Driven two-mode Jaynes–Cummings model: lowest level of a sector

A doublet (σz = ±1, σ₊ = σ₋† = |↑⟩⟨↓|) couples to untruncated oscillators a and b. In units of a's quantum,
H = a†a + 0.5b†b + 0.5σz + 0.4(abσ₊ + a†b†σ₋) + 0.25(σ₊ + σ₋).
Enclose the lowest energy E among the states that H connects to |0,1,↓⟩ (no quanta in a, one in b).

Bounds are rounded outwards (lower ones down, upper ones up). Gaps, misses and percentage errors come from the printed numbers.

abσ₊ annihilates |0,1,↓⟩, and σ₊ and a†b†σ₋ alternately generate |0,1,↓⟩, |0,1,↑⟩, |1,2,↓⟩, |1,2,↑⟩, |2,3,↓⟩, …. In this chain d(n) = ⟨n|H|n⟩ and β(n) = ⟨n−1|H|n⟩², counting sites from 0.
|j,j+1,↓⟩: d(2j) = j + 0.5(j+1) − 0.5 = 1.5j, β(2j) = 0.16j(j+1).
|j,j+1,↑⟩: d(2j+1) = j + 0.5(j+1) + 0.5 = 1.5j + 1, β(2j+1) = 0.0625.
Thus d = 0, 1, 1.5, 2.5, 3, 4, 4.5, 5.5, … and β = 0, 0.0625, 0.32, 0.0625, 0.96, 0.0625, 1.92, 0.0625, ….

For any weight q > 0, a link can lower the energy by at most qψ(n)² + (β/q)ψ(n−1)², by a completed square. So H ≥ diag R, with R(n) = d(n) − q(n) − β(n+1)/q(n+1) and q(0) = 0. The weights q(2j) = 0.625(j+1) and q(2j+1) = 0.625 give, for n ≥ 1,
R(2j) = 1.5j − 0.625(j+1) − 0.1 = 0.875j − 0.725,
R(2j+1) = 1.5j + 1 − 0.625 − 0.256(j+1) = 1.244j + 0.119.
So R = −0.1, 0.119, 0.15, 1.363, 1.025, … and E ≥ R(0) = −0.1.

Now keep sites 0 to 3 exact. Beyond site 3, R(n) ≥ R(4) = 1.025 ≥ x = −0.0724, so there the pivots of H − x, eliminated inwards by p(n) = d(n) − x − β(n+1)/p(n+1), are at least q(n). From q(4) = 1.875, rounding down:
p(3): 2.5724 − 0.96/1.875 → 2.0604
p(2): 1.5724 − 0.0625/2.0604 → 1.542
p(1): 1.0724 − 0.32/1.542 → 0.8648
p(0): 0.0724 − 0.0625/0.8648 → 0.0001
All are positive, so E ≥ −0.0724. The state ψ = (100, −29, 11, −1) has Σψ² = 10963 and Σdψ² = 841 + 181.5 + 2.5 = 1025, and the links subtract 2(2900√0.0625 + 319√0.32 + 11√0.0625) ≥ 1816.4, so ⟨H⟩ ≤ (1025 − 1816.4)/10963 ≤ −0.0721.

The coupling lowers the level by S = d(0) − E ≈ 0.0722. Each row is a separate certificate, whose pivots keep more digits than the worked ones.
last site kept | lower (pivots) | upper (chain cut there) | gap/S | time
1 | −0.077 | −0.059 | 0.25 | 2 ms
2 | −0.0731 | −0.0719 | 0.017 | 2 ms
3 | −0.072276 | −0.072213 | 8.7e-4 | 3 ms
4 | −0.0722496 | −0.0722481 | 2.1e-5 | 3 ms
5 | −0.072248435 | −0.072248388 | 6.5e-7 | 3 ms

The bound −0.1 misses by 38% of S, of which 70% is ⟨R⟩ − R(0) and 30% the dropped squares. Uncertified, ⟨a†a⟩ ≈ 0.0104, ⟨b†b⟩ ≈ 1.01 and ⟨σz⟩ ≈ −0.847.

Second-order perturbation theory about site 0 gives 0 − 0.0625/1 ≈ −0.062500, which is too high by 14% of S. Fourth order adds (0.0625/1²)(0.0625/1 − 0.32/1.5) ≈ −0.009427, and the sum, −0.071927, is too high by 0.45% of S.

With the couplings scaled by λ, new round weights, and the miss and S taken from each row's upper bound:
λ | bound from the least R | E | its miss/S
0.25 | −0.00625 | [−0.00395, −0.00394] | 59%
0.5 | −0.02500 | [−0.01623, −0.01622] | 54%
1.5 | −0.2250 | [−0.1890, −0.1889] | 19%
2 | −0.500 | [−0.386, −0.385] | 30%
3 | −1.250 | [−0.999, −0.998] | 25%